A Delsarte–Yudin test of an eigenspace embedding of the point graph of a generalized quadrangle of order (4, 2) as a ground state of exp(−2r)/r on S¹⁹

N = 45 classical particles lie on the unit sphere in ℝ²⁰, and r is the chord between two. The energy E sums exp(−2r)/r over all 990 pairs, and E₀ is its minimum. The candidate is the vertices of the point graph of a generalized quadrangle of order (4, 2), which is distance-regular with intersection array {12, 8; 1, 3}, projected on the eigenspace 3 of its adjacency matrix and normalized.

Bounds are rounded outwards (lower ones down, upper ones up). Unlike other decimals, differences from a bound (also as percentages) use its printed value.

A vertex has 12, 32 others at graph distances 1, 2. The eigenvalue equation for the inner products t_i at distance i reads 12t₁ = 3, 1 + 3t₁ + 8t₂ = 3t₁, so they are 1/4, −1/8. Their squares sum to 9/4 over all vertices, which confirms the dimension 45/(9/4) = 20.

Write exp(−2r)/r as f(t), with t = x·y = 1 − r²/2. The zonal polynomials of S¹⁹ are P₁ = t, P₂ = (20t² − 1)/19, P₃ = (22t³ − 3t)/19, P₄ = (176t⁴ − 44t² + 1)/133, … Decimals are calculated from unrounded values, and then rounded.
t | partners n | f | P₂ | P₃ | P₄
−1/8 | 32 | 0.0331914 | −11/304 | 85/4864 | 13/4864
1/4 | 12 | 0.0704944 | 1/76 | −13/608 | −17/2128
So E/N = ½ Σ n f = 0.95403. The candidate's structure factors S_k = 1 + Σ n P_k are S₁ = 0, S₂ = 0, S₃ = 99/76, S₄ = 1053/1064, so it's a 2-design. Any configuration's S_k are sums of squares, and for h = Σ c_k P_k,
2E/N = 45c₀ − h(1) + Σ n (f − h) + Σ_(k≥1) c_k S_k.
A bound needs h ≤ f and c₁, c₂, … ≥ 0.

Interpolating f at its own −1/8, −1/8, 1/4, 1/4 gives Newton coefficients 0.0331914, 0.0590069, 0.107914, 0.157658, and h = 0.0470332 + 0.100094 P₁ + 0.102518 P₂ + 0.136159 P₃. It proves E₀/N ≥ 0.8653, and misses the candidate by (c₃S₃)/2 ≈ 0.0887.

In an ideal 3-design, the 44 partners would have Σt = −1, Σt² = 5/4, Σt³ = −1. Gauss quadrature puts them at the roots of 96t² + 76t − 1, that is at −0.8046, 0.0129, with weights 1.92, 42.08. Let h touch f nearby. The divided differences of f at −2/3, −2/3, 0, 0 are
order 0: 0.0142148, 0.0142148, 0.0417941, 0.0417941
order 1: 0.019836, 0.0413689, 0.0800028
order 2: 0.0322993, 0.0579509
order 3: 0.0384773
Newton's products expand as
t + 2/3 = 2/3 + P₁
(t + 2/3)² = 89/180 + (4/3) P₁ + (19/20) P₂
(t + 2/3)²t = 1/15 + (115/198) P₁ + (19/15) P₂ + (19/22) P₃
So h = 0.0459742 + 0.0852497 P₁ + 0.0794223 P₂ + 0.0332304 P₃. The slack f − h = (t + 2/3)²t² f⁽⁴⁾(ξ)/24 is nonnegative, like every derivative of f. Hence E₀/N ≥ (45c₀ − h(1))/2 ≈ (45 × 0.0459742 − 0.243877)/2, and
0.9124 ≤ E₀/N ≤ 0.9541.

These bounds differ by 0.0417, which is 42% of the 0.0994 saved over random positions. Of the slack, 6.4% comes from t = −1/8, 41.5% from t = 1/4 and 52.1% from S₃. The candidate is not a ground state: numerical descent reaches a verified E/N ≤ 0.9162, which is below the candidate's E/N by 0.0378, or 91% of the gap. So 0.9124 ≤ E₀/N ≤ 0.9162.

Lower degrees give 0.880 (degree 1, contacts at −0.023) and 0.909 (degree 2, contacts at −1, 0.006).